The fourth gap of the optical superlattice 4 cos 2x + 6 cos 4x − 10 cos 6x

An atom on the infinite line has H = −d²/dx² + V with V = 4 cos 2x + 6 cos 4x − 10 cos 6x, of period π, in recoil units. Bound the gap between bands 4 and 5.

Bounds are rounded outwards (lower ones down, upper ones up). Percentages, and bounds on the gap for this V, come from the printed numbers.

V is even, so by Floquet theory gap n lies between the levels aₙ and bₙ that grow out of cos nx and sin nx. Here they are a₄ and b₄, of period π. Subdividing the period proves V ≥ v = −15.3, against −20 from the amplitudes alone.

a₄ is the third level among 1, cos 2x, cos 4x, …, where
V × 1 = 4 cos 2x + 6 cos 4x − 10 cos 6x
V cos 2x = 2 + 3 cos 2x − 3 cos 4x + 3 cos 6x − 5 cos 8x
V cos 4x = 3 − 3 cos 2x + 2 cos 6x + 3 cos 8x − 5 cos 10x
V cos 6x = −5 + 3 cos 2x + 2 cos 4x + 2 cos 8x + 3 cos 10x − 5 cos 12x
V cos 8x = −5 cos 2x + 3 cos 4x + 2 cos 6x + 2 cos 10x + 3 cos 12x − 5 cos 14x
Twice the mean of f(H − E)g, for f and g up to cos 8x, is the matrix

  [−2E, 4, 6, −10, 0]
  [4, 7 − E, −3, 3, −5]
  [6, −3, 16 − E, 2, 3]
  [−10, 3, 2, 36 − E, 2]
  [0, −5, 3, 2, 64 − E]

At E = 17.24 its pivots in Gaussian elimination (exact in sign) are −34.5, −9.78, 0.347, 21.9 and −1.44. As three are negative, min–max gives a₄ < 17.24. On the omitted waves H − E ≥ q² + v − E, where q ≥ 10 is the wave number. So the Schur complement is at least the matrix minus Σ uuᵀ/(q² + v − E), with u each wave's column of couplings. For the lower bound take E = 16.87:

omitted | u | denominator
cos 10x | (0, 0, −5, 3, 2) | 100 − 15.3 − 16.87 = 67.83
cos 12x | (0, 0, 0, −5, 3) | 144 − 15.3 − 16.87 = 111.83
cos 14x | (0, 0, 0, 0, −5) | 196 − 15.3 − 16.87 = 163.83

The entries that change are
(3, 3): −0.87 − 25/67.83 ≈ −1.238568
(3, 4): 2 + 15/67.83 ≈ 2.221141
(3, 5): 3 + 10/67.83 ≈ 3.147427
(4, 4): 19.13 − 9/67.83 − 25/111.83 ≈ 18.773762
(4, 5): 2 − 6/67.83 + 15/111.83 ≈ 2.045676
(5, 5): 47.13 − 4/67.83 − 9/111.83 − 25/163.83 ≈ 46.837953

The pivots become −33.7, −9.40, 0.386, 22.1 and 0.0658. As only two are negative, a₄ ≥ 16.87.

b₄ is the second level among sin 2x, sin 4x, sin 6x, …, where
V sin 2x = −3 sin 2x + 7 sin 4x + 3 sin 6x − 5 sin 8x
V sin 4x = 7 sin 2x + 2 sin 6x + 3 sin 8x − 5 sin 10x
V sin 6x = 3 sin 2x + 2 sin 4x + 2 sin 8x + 3 sin 10x − 5 sin 12x
V sin 8x = −5 sin 2x + 3 sin 4x + 2 sin 6x + 2 sin 10x + 3 sin 12x − 5 sin 14x
V sin 10x = −5 sin 4x + 3 sin 6x + 2 sin 8x + 2 sin 12x + 3 sin 14x − 5 sin 16x
Up to sin 10x the matrix is

  [1 − E, 7, 3, −5, 0]
  [7, 16 − E, 2, 3, −5]
  [3, 2, 36 − E, 2, 3]
  [−5, 3, 2, 64 − E, 2]
  [0, −5, 3, 2, 100 − E]

At E = 17.94 its pivots are −16.9, 0.953, 7.57, 46.1 and −0.340. As two are negative, b₄ < 17.94. For the lower bound take E = 17.93:

omitted | u | denominator
sin 12x | (0, 0, −5, 3, 2) | 144 − 15.3 − 17.93 = 110.77
sin 14x | (0, 0, 0, −5, 3) | 196 − 15.3 − 17.93 = 162.77
sin 16x | (0, 0, 0, 0, −5) | 256 − 15.3 − 17.93 = 222.77

The entries that change are
(3, 3): 18.07 − 25/110.77 ≈ 17.84431
(3, 4): 2 + 15/110.77 ≈ 2.13542
(3, 5): 3 + 10/110.77 ≈ 3.09028
(4, 4): 46.07 − 9/110.77 − 25/162.77 ≈ 45.83516
(4, 5): 2 − 6/110.77 + 15/162.77 ≈ 2.03799
(5, 5): 82.07 − 4/110.77 − 9/162.77 − 25/222.77 ≈ 81.86637

The pivots become −16.9, 0.964, 7.49, 45.9 and 0.0101. As only one is negative, b₄ ≥ 17.93.

So 0.69 ≤ b₄ − a₄ ≤ 1.07. With other numbers of waves in each sector:

waves | a₄ | b₄ | uncertainty/gap | time
3 | [16.75, 17.56] | [17.85, 18.28] | 125% | 2 ms
4 | [16.75, 17.56] | [17.85, 18.26] | 123% | 2 ms
5 | [16.87, 17.24] | [17.9300, 17.9387] | 38% | 3 ms
6 | [16.9353, 16.9382] | [17.93097, 17.93189] | 0.38% | 3 ms
7 | [16.9353, 16.9380] | [17.93099, 17.93152] | 0.32% | 3 ms
8 | [16.93553, 16.93594] | [17.9310291, 17.9310340] | 0.042% | 3 ms
9 | [16.9355569, 16.9355589] | [17.93102934, 17.93102982] | 0.00025% | 3 ms

The gap therefore lies in [0.99547044, 0.99547292]. Against b₄ ≈ 17.931029, the upper bound from five waves, 17.938678, is 0.007649 too high and the lower one, 17.930039, is 0.000990 too low. Using the smallest denominator throughout would leave it 0.001650 too low. Aronszajn's projection of V − v on the same waves leaves it 0.000737 too low.

Perturbatively, a₄ − b₄ is about twice the amplitude for scattering from wave number −4 to 4. Keeping only forward steps:
−4 → −2 → 0 → 2 → 4: 2×2×2×2/(12×16×12) ≈ 0.00694
−4 → −2 → 0 → 4: 2×2×3/(12×16) ≈ 0.0625
−4 → −2 → 2 → 4: 2×3×2/(12×12) ≈ 0.0833
−4 → −2 → 4: 2×(−5)/12 ≈ −0.833
−4 → 0 → 2 → 4: 3×2×2/(16×12) ≈ 0.0625
−4 → 0 → 4: 3×3/16 ≈ 0.563
−4 → 2 → 4: (−5)×2/12 ≈ −0.833
Twice their sum is about −1.78, which is 1.79 times the true value.

Changing one amplitude:

amplitude of cos 6x | a₄ − b₄
10 | [3.07, 3.08]
0 | [1.39, 1.40]
−5 | [0.0689, 0.0690]
−10 | [−0.996, −0.995]
−20 | [−2.01, −2.00]
−30 | [−2.39, −2.38]

The change of sign proves that gap 4 closes for some amplitude between −10 and −5.